Moment bounds for a ligand-centred triangle of ions of spin 3/2, 1/2 and 1/2

The cluster has seven orbitals and nine electrons, with model parameters in eV:
- ion A: orbitals d₁, d₂ and d₃ at ε = −4; U = 3, J = 0.5
- ions B and C: orbital d₁ at ε = 0; U = 3
- ligand L: orbitals x and y at ε = 0; no interaction
Each atom has Σ εᵢnᵢ + U Σ nᵢ↑nᵢ↓, plus Kanamori's (U − 5J/2)nᵢnⱼ − 2J Sᵢ·Sⱼ + J(c†ᵢ↑c†ᵢ↓cⱼ↓cⱼ↑ + h.c.) for each pair of its orbitals. The hopping −t Σσ (c†ᵢσ cⱼσ + h.c.) has t = 1.2 for A(d₁)–L(x); t = −0.6 for B(d₁)–L(x) and C(d₁)–L(x); t = 1.04 for B(d₁)–L(y); t = −1.04 for C(d₁)–L(y).

E(S) is this finite model's lowest energy with total spin S, measured from −7.5 eV, the rounded minimum without hopping. Do high-degree operators on single atoms or bilinears between atoms give the better lower bound?

Bounds are rounded outwards (lower ones down, upper ones up). Gaps and percentages come from the printed numbers, and those marked ≤ are rounded up.

Writing n(s) for n electrons with spin s, the interacting atoms have these lowest energies at and near their fillings:
- A: 2(0) at −5.5; 2(1) at −6.5; 3(1/2) at −6; 3(3/2) at −7.5; 4(0) at −3.5; 4(1) at −4.5
- B and C: 0(0) at 0; 1(1/2) at 0; 2(0) at 3

Without hopping, a lowest state has 3(3/2) on A, 1(1/2) on B, 1(1/2) on C and 4(0) on L, at −7.5. With it, numerical eigenvectors give E(1/2) ≤ −1.33296, E(3/2) ≤ −1.36248 and E(5/2) ≤ −1.20076. For certified lower bounds we minimize ⟨H⟩ over symmetric moments that make ⟨X†Y⟩ positive semidefinite for X and Y in one list for the whole cluster, in a state annihilated by Σnᵢ − 9, by the total Sᶻ − S and S⁺, and by operators that lead to an impossible sector. The list always has 1, c, c† and the bilinears within each atom.

One route adds the bilinears between atoms, which gives the D, Q and G conditions. The other makes each interacting atom's density matrix positive, and adds the spin-½ parts of its cubic operators c†cc and quintic ones c†c†ccc, with adjoints, in which just one orbital, a hopping one, appears an odd number of times. For example, with A's orbitals numbered in order, the commutator of c₁↑ with that atom's energy is −4c₁↑ + 3n₁↓c₁↑ + 1.5n₂↑c₁↑ + 2n₂↓c₁↑ − 0.5S⁻₂c₁↓ + 0.5c†₁↓c₂↓c₂↑ + 1.5n₃↑c₁↑ + 2n₃↓c₁↑ − 0.5S⁻₃c₁↓ + 0.5c†₁↓c₃↓c₃↑. Spin dressing adds Sᶻc↑ + S⁻c↓, with an ion's spin and another atom's hopping electron.

constraints | moments for each S | seconds | E(1/2) ≥ | E(3/2) ≥ | E(5/2) ≥ | gap/|E(3/2)|
atomic density matrices | 207, 207, 207 | 0.6 | −2.155 | −1.802 | −1.20077 | 32%
those + cubic | 273, 273, 273 | 0.7 | −1.529 | −1.483 | −1.20077 | 8.8%
those + cubic + quintic | 393, 393, 393 | 1.7 | −1.528 | −1.480 | −1.20077 | 8.6%
DQG | 583, 583, 583 | 2.0 | −1.3483 | −1.36251 | −1.20077 | ≤0.01%
DQG + atomic density matrices | 621, 621, 621 | 3.6 | −1.3470 | −1.36250 | −1.20077 | ≤0.01%
both routes | 759, 759, 759 | 7.5 | −1.3445 | −1.36250 | −1.20077 | ≤0.01%
both + spin dressing | 1241, 1241, 1241 | 22 | −1.3400 | −1.36250 | −1.20077 | ≤0.01%

For the quartet, which hopping takes down to −1.36 eV, DQG ends within 0.03 meV, while the atomic route leaves 117.52 meV. The trial states put the doublet 29.52 meV above the quartet, and the table proves at least 22.48 meV. These are some uncertified optimal moments for S = 3/2, each rounded on its own, where a hop is Σσ (c†c + h.c.).

mean of | first row | with cubic | DQG | last row | trial state, symmetrized
electrons in A(d₁) | 1.428 | 1.160 | 1.130 | 1.130 | 1.130
electrons in A(d₂) | 1.000 | 1.014 | 1.000 | 1.000 | 1.000
electrons in B(d₁) | 1.000 | 1.126 | 1.128 | 1.128 | 1.128
electrons in C(d₁) | 1.000 | 1.126 | 1.128 | 1.128 | 1.128
electrons in L(x) | 1.857 | 1.806 | 1.856 | 1.856 | 1.856
electrons in L(y) | 1.714 | 1.755 | 1.758 | 1.758 | 1.758
spin squared on A | 3.000 | 3.386 | 3.519 | 3.519 | 3.519
spin squared on B | 0.750 | 0.643 | 0.634 | 0.634 | 0.634
spin squared on C | 0.750 | 0.643 | 0.634 | 0.634 | 0.634
hop A(d₁)–L(x) | 0.571 | 0.731 | 0.644 | 0.644 | 0.644
hop B(d₁)–L(x) | −0.286 | −0.346 | −0.211 | −0.211 | −0.211
hop B(d₁)–L(y) | 0.990 | 0.759 | 0.759 | 0.759 | 0.759
hop C(d₁)–L(x) | −0.286 | −0.346 | −0.211 | −0.211 | −0.211
spin product of A and B | 0.072 | −0.122 | 0.007 | 0.007 | 0.007

Scaling every hopping changes the comparison as follows, leaving out S = 5/2 (within 1 meV throughout).

S | factor | E(S) ≤ | with cubic | gap | DQG | gap
1/2 | 0.25 | −0.089483 | −0.0908 | 1.5% | −0.089566 | 0.093%
1/2 | 0.5 | −0.3517 | −0.3708 | 5.4% | −0.3530 | 0.37%
1/2 | 2 | −5.3906 | −5.669 | 5.2% | −5.4148 | 0.45%
1/2 | 4 | −16.5238 | −16.646 | 0.74% | −16.5283 | 0.027%
3/2 | 0.25 | −0.089617 | −0.09058 | 1.1% | −0.089618 | ≤0.01%
3/2 | 0.5 | −0.35382 | −0.3673 | 3.8% | −0.35383 | ≤0.01%
3/2 | 2 | −4.74922 | −5.010 | 5.5% | −4.74924 | ≤0.01%
3/2 | 4 | −13.08247 | −13.335 | 1.9% | −13.08248 | ≤0.01%